Is there a bond in the 3dσ state of an electron and the charges 1 and 2/3?

An electron in ℝ³ has H = −½Δ − 1/r_A − 2/(3r_B) in atomic units, with A and B fixed R apart. In ξ = (r_A+r_B)/R and η = (r_B−r_A)/R, the level that becomes 3d in the united atom, 3dσ, has axial angular momentum m = 0, no node in ξ and 2 nodes in η. With its energy E(R), does W = E + 2/(3R) have a well, or dip under its limit at infinite R?

Bounds are rounded outwards (lower ones down, upper ones up), with the well's depth rounded down and distances after "good to" up. The percentage comes from the printed numbers.

1sσ, 2pσ and 3dσ never cross, so at large R they end at −1/2 (n = 1 on A), −2/9 (n = 1 on B) and −1/8 (n = 2 on A), 3dσ with parabolic numbers n₁ = 0, n₂ = 1. There W ≈ −1/8 − 2/R² − 4/R³ (uncertified), which attracts at long range through the n = 2 state's dipole in the field of charge 2/3.

With E = −2p²/R², 2r_Ar_B(H−E) is the sum of X = −∂(ξ²−1)∂ + p²(ξ²−1) − (5/3)Rξ on ξ > 1 and Y = −∂(1−η²)∂ + p²(1−η²) − (1/3)Rη on |η| < 1. X's lowest eigenvalue α and Y's third β grow with p and cancel at the level, so 3dσ lies above a trial energy exactly when α + β > 0 there. On Laguerre and Legendre series, X and Y are diagonal plus a sum of squares. Dropping the squares beyond a cut gives exact floors under α and β, and zeroing the coefficients beyond it gives ceilings.
An uncertified scan of the curve suggests three distances, and their energies the trial value W = −0.143, where p² = (1/3)R + 0.0715R²:
R = 8, p² ≈ 7.2427: α ≥ −9.7 and β ≥ 9.9, so α + β ≥ 0.2.
R = 10, p² ≈ 10.483: α ≤ −11.97 and β ≤ 11.94, so α + β ≤ −0.03.
R = 12, p² ≈ 14.296: α ≥ −14.28 and β ≥ 14.30, so α + β ≥ 0.02.
So W is under −0.143 at 10 but above it at 8 and 12, and has a minimum between. Shorter cuts at N Laguerre and L Legendre terms show how many that takes:
N | L | W(8) ≥ | W(10) ≤ | W(12) ≥ | well? | time
2 | 4 | −0.1848 | −0.1342 | −0.1714 | undecided | 4 ms
2 | 6 | −0.1365 | −0.1435 | −0.1491 | undecided | 4 ms
2 | 8 | −0.1353 | −0.1437 | −0.1428 | yes | 4 ms
3 | 10 | −0.1351 | −0.1437 | −0.1427 | yes | 4 ms

Closer triples narrow it. W(10.6) is at least 7.8×10⁻⁶ under W(10.4) and 5.4×10⁻⁵ under W(10.8). W(10.52) is at least 4.2×10⁻⁷ under W(10.5) and 2.3×10⁻⁷ under W(10.54). So a minimum lies within 0.02 of 10.52, where W ≤ −0.1439.

Here are more enclosures along 3dσ. The kinetic energy T, and W's slope, which the virial theorem gives as −(W+T)/R from unrounded values, are uncertified.
R | E | W + 1/8 | T | slope
6.3 | [−0.2145, −0.2144] | [0.0163, 0.0165] | 0.258 | −0.024
8.4 | [−0.2176, −0.2175] | [−0.0133, −0.0131] | 0.194 | −0.0067
10.6 | [−0.2069, −0.2068] | [−0.0191, −0.0189] | 0.143 | 0.0001
13 | [−0.1923, −0.1922] | [−0.0161, −0.0159] | 0.117 | 0.0019
17 | [−0.1734, −0.1733] | [−0.0092, −0.0090] | 0.112 | 0.0013
26 | [−0.1540, −0.1539] | [−0.0034, −0.0032] | 0.121 | 0.00029
40 | [−0.1431, −0.1430] | [−0.0015, −0.0013] | 0.124 | 7.0×10⁻⁵

To cover the gaps between these points, note that the product RE falls as R grows, with slope −T. So a floor under E at R keeps W ≥ −0.16 inwards as far as (RE + 2/3)/(−0.16):
E(40) ≥ −0.144 gives RW ≥ −5.76 + 2/3, good to 31.9.
E(31.9) ≥ −0.149 gives RW ≥ −4.7531 + 2/3, good to 25.6.
E(25.6) ≥ −0.155 gives RW ≥ −3.968 + 2/3, good to 20.7.
E(20.7) ≥ −0.163 gives RW ≥ −3.3741 + 2/3, good to 17.
E(17) ≥ −0.174 gives RW ≥ −2.958 + 2/3, good to 14.4.
E(14.4) ≥ −0.185 gives RW ≥ −2.664 + 2/3, good to 12.5.
E(12.5) ≥ −0.196 gives RW ≥ −2.45 + 2/3, good to 11.2.
E(11.2) ≥ −0.204 gives RW ≥ −2.2848 + 2/3, good to 10.2.
E(10.2) ≥ −0.21 gives RW ≥ −2.142 + 2/3, good to 9.23.
E(9.23) ≥ −0.215 gives RW ≥ −1.98445 + 2/3, good to 8.24.
E(8.24) ≥ −0.218 gives RW ≥ −1.79632 + 2/3, good to 7.1.
E(7.1) ≥ −0.219 gives RW ≥ −1.5549 + 2/3, good to 5.6.
E(5.6) ≥ −0.209 gives RW ≥ −1.1704 + 2/3, good to 3.2.
E(3.2) ≥ −0.173 gives RW ≥ −0.5536 + 2/3, good to 0.
That is 14 steps. W ≥ −0.147 takes 33 steps (0.2 s). W ≥ −0.1445 takes 73 steps (0.3 s).

So the least W for R ≤ 40 is in [−0.1445, −0.1439], a gap of 3.2% of the depth 0.0189 that comes next. 3dσ is bound by at least 0.0189 hartree (0.51 eV) against −1/8. Multiplying both charges by t, at R/t, multiplies E by t² and the repulsion by t³, so it stays bound for t < 1 + 0.0189×10.52/(2/3), which is at least 1.29.